The 5dσ level of CH⁶⁺ at R = 2 bohr

An electron in ℝ³ has H = −½Δ − 6/r_A − 1/r_B in atomic units, with A and B fixed 2 apart. In ξ = (r_A+r_B)/2 and η = (r_B−r_A)/2, 5dσ has axial angular momentum m = 0, 2 nodes in ξ and 2 nodes in η. We enclose the 5dσ eigenvalue E.

Bounds are rounded outwards (lower ones down, upper ones up). Gaps and percentages come from the printed numbers, unless stated otherwise.

At R = 0 the level is the 5d state of charge 7, at −49/50. 3sσ, 4pσ and 5dσ never cross, so at large R they end at −2 (n = 3 on A), −9/8 (n = 4 on A) and −18/25 (n = 5 on A), 5dσ with parabolic numbers n₁ = 2, n₂ = 2.

With E = −(1/2)p², 2r_Ar_B(H−E) splits into
X = −∂(ξ²−1)∂ + p²(ξ²−1) − 14ξ on ξ > 1 and Y = −∂(1−η²)∂ + p²(1−η²) − 10η on |η| < 1.
Let α be X's third eigenvalue, and β Y's third. Both grow with p, and they cancel at the p of 5dσ. So any p and λ with α ≥ λ ≥ −β prove E ≥ −(1/2)p², and the reverse inequalities prove the reverse.

For a lower bound take p = 1.43 and λ = −8.9, and put ν = 14/2p = 700/143 and x = 2.86(ξ−1). Expand in Laguerre functions, f = e^(−x/2) Σ cₖLₖ(x). X is the diagonal 5.72(k+1/2) − ν(ν−1) − 14, plus D†D with D = x d/dx + x/2 − 557/143. D†D is a sum of squares that link neighbouring k. Dropping the squares that reach k ≥ 4 can only lower X + 8.9. It leaves a diagonal tail ≥ 1.57 and this form, exact in the proof and rounded here:
−21.31c₀² − 15.59c₁² − 9.867c₂² − 4.147c₃² + (3.895c₀ + c₁)² + (2.895c₁ + 2c₂)² + (1.895c₂ + 3c₃)².
Gaussian elimination, here and below on the exact form, gives the pivots −6.14 (c₀), −3.73 (c₁), 6.71 (c₂), 0.0339 (c₃). Each negative one counts an eigenvalue under λ, and with 2 negative pivots, α ≥ −8.9.

On series Σ (2l+1)uₗPₗ(η) of Legendre polynomials, Y − 8.9 has the form Σ [(2l+1)(l²+l−18.9)uₗ² + 10(l+1)(uₗ−uₗ₊₁)² + 2.0449(l+1)(l+2)(uₗ−uₗ₊₂)²/(2l+3)]. Dropping the squares that reach l ≥ 6 leaves a tail ≥ 23.1 and this symmetric 6×6 band matrix:
l | diagonal | to l+1 | to l+2 | pivot
0 | −7.537 | −10 | −1.363 | −7.54
1 | −18.25 | −20 | −2.454 | −4.98
2 | −9.631 | −30 | −3.506 | 57.1
3 | 28.70 | −40 | −4.544 | 22.2
4 | 103.4 | −50 | – | 26.3
5 | 176.6 | – | – | 45.5
With 2 negative pivots, β ≥ 8.9 and E ≥ −(1/2)(1.43)² ≥ −1.023.

For an upper bound keep every square, but set the coefficients with k ≥ 4 or l ≥ 6 to zero, which can only raise α and β. At p = 1.41, λ = −9.05 and ν = 700/141, X + 9.05 gives
−21.81c₀² − 16.17c₁² − 10.53c₂² − 4.892c₃² + (3.965c₀ + c₁)² + (2.965c₁ + 2c₂)² + (1.965c₂ + 3c₃)² + (0.9645c₃)²,
with pivots −6.09 (c₀), −3.80 (c₁), 6.57 (c₂), −0.251 (c₃), so α < −9.05. Y − 9.05 gives Σ [(2l+1)(l²+l−19.05)uₗ² + 10(l+1)(uₗ−uₗ₊₁)² + 1.9881(l+1)(l+2)(uₗ−uₗ₊₂)²/(2l+3)]:
l | diagonal | to l+1 | to l+2 | pivot
0 | −7.725 | −10 | −1.325 | −7.72
1 | −18.76 | −20 | −2.386 | −5.82
2 | −10.52 | −30 | −3.408 | 47.2
3 | 27.45 | −40 | −4.418 | 17.7
4 | 107.4 | −50 | – | 9.22
5 | 241.3 | – | – | −156
With 3 negative pivots, β < 9.05 and E < −0.994.

Keeping N Laguerre and L Legendre terms, and tuning p, gives these bounds on E. The spreads are the distances between the two bounds on α, and on β, at the true p.
N | L | α spread | β spread | lower | upper | gap/(−E) | time
0 | 0 | – | – | −2.82 | none | – | 6 ms
4 | 4 | 0.2 | 2 | −1.09 | −0.95 | 14% | 10 ms
4 | 6 | 0.2 | 0.08 | −1.019 | −1.000 | 1.9% | 10 ms
5 | 8 | 7×10⁻⁵ | 0.0002 | −1.012621 | −1.012606 | 0.0015% | 10 ms
6 | 10 | 2×10⁻⁶ | 6×10⁻⁸ | −1.01260970 | −1.01260957 | 1.3×10⁻⁵% | 20 ms
8 | 10 | 1×10⁻⁸ | 6×10⁻⁸ | −1.0126096650 | −1.0126096606 | 4.3×10⁻⁷% | 8 ms
The first row, with no squares, solves 10p + 7/p − 49/p² = 18. With long cuts but one whole group of squares omitted, the bound is −1.97 without 10(1−η) (95% too low), −1.47 without D†D (45% too low) and −1.090 without p²(1−η²) (7.6% too low).

Uncertified, the eigenfunctions of X and Y for 5dσ have ⟨ξ⟩ = 2.409, ⟨ξ²⟩ = 8.678, ⟨η⟩ = −0.244 and ⟨η²⟩ = 0.443. So ⟨1/r_A⟩ = (2.409 − 0.244)/(8.678 − 0.443) = 0.263, ⟨1/r_B⟩ = (2.409 + 0.244)/(8.678 − 0.443) = 0.322. Their unrounded values give ⟨−½Δ⟩ = 0.887 and, by the virial theorem, dE/dR = 0.063.

Going through the components of 5d, cuts that reach a gap of 0.01% before rounding give:
level | ξ, η nodes | p | N | L | E
5dσ | 2, 2 | 1.4 | 5 | 8 | [−1.0127, −1.0126]
5dπ | 2, 1 | 1.4 | 5 | 7 | [−0.94474, −0.94469]
5dδ | 2, 0 | 1.4 | 5 | 5 | [−0.91216, −0.91208]
This proves 5dσ < 5dπ < 5dδ.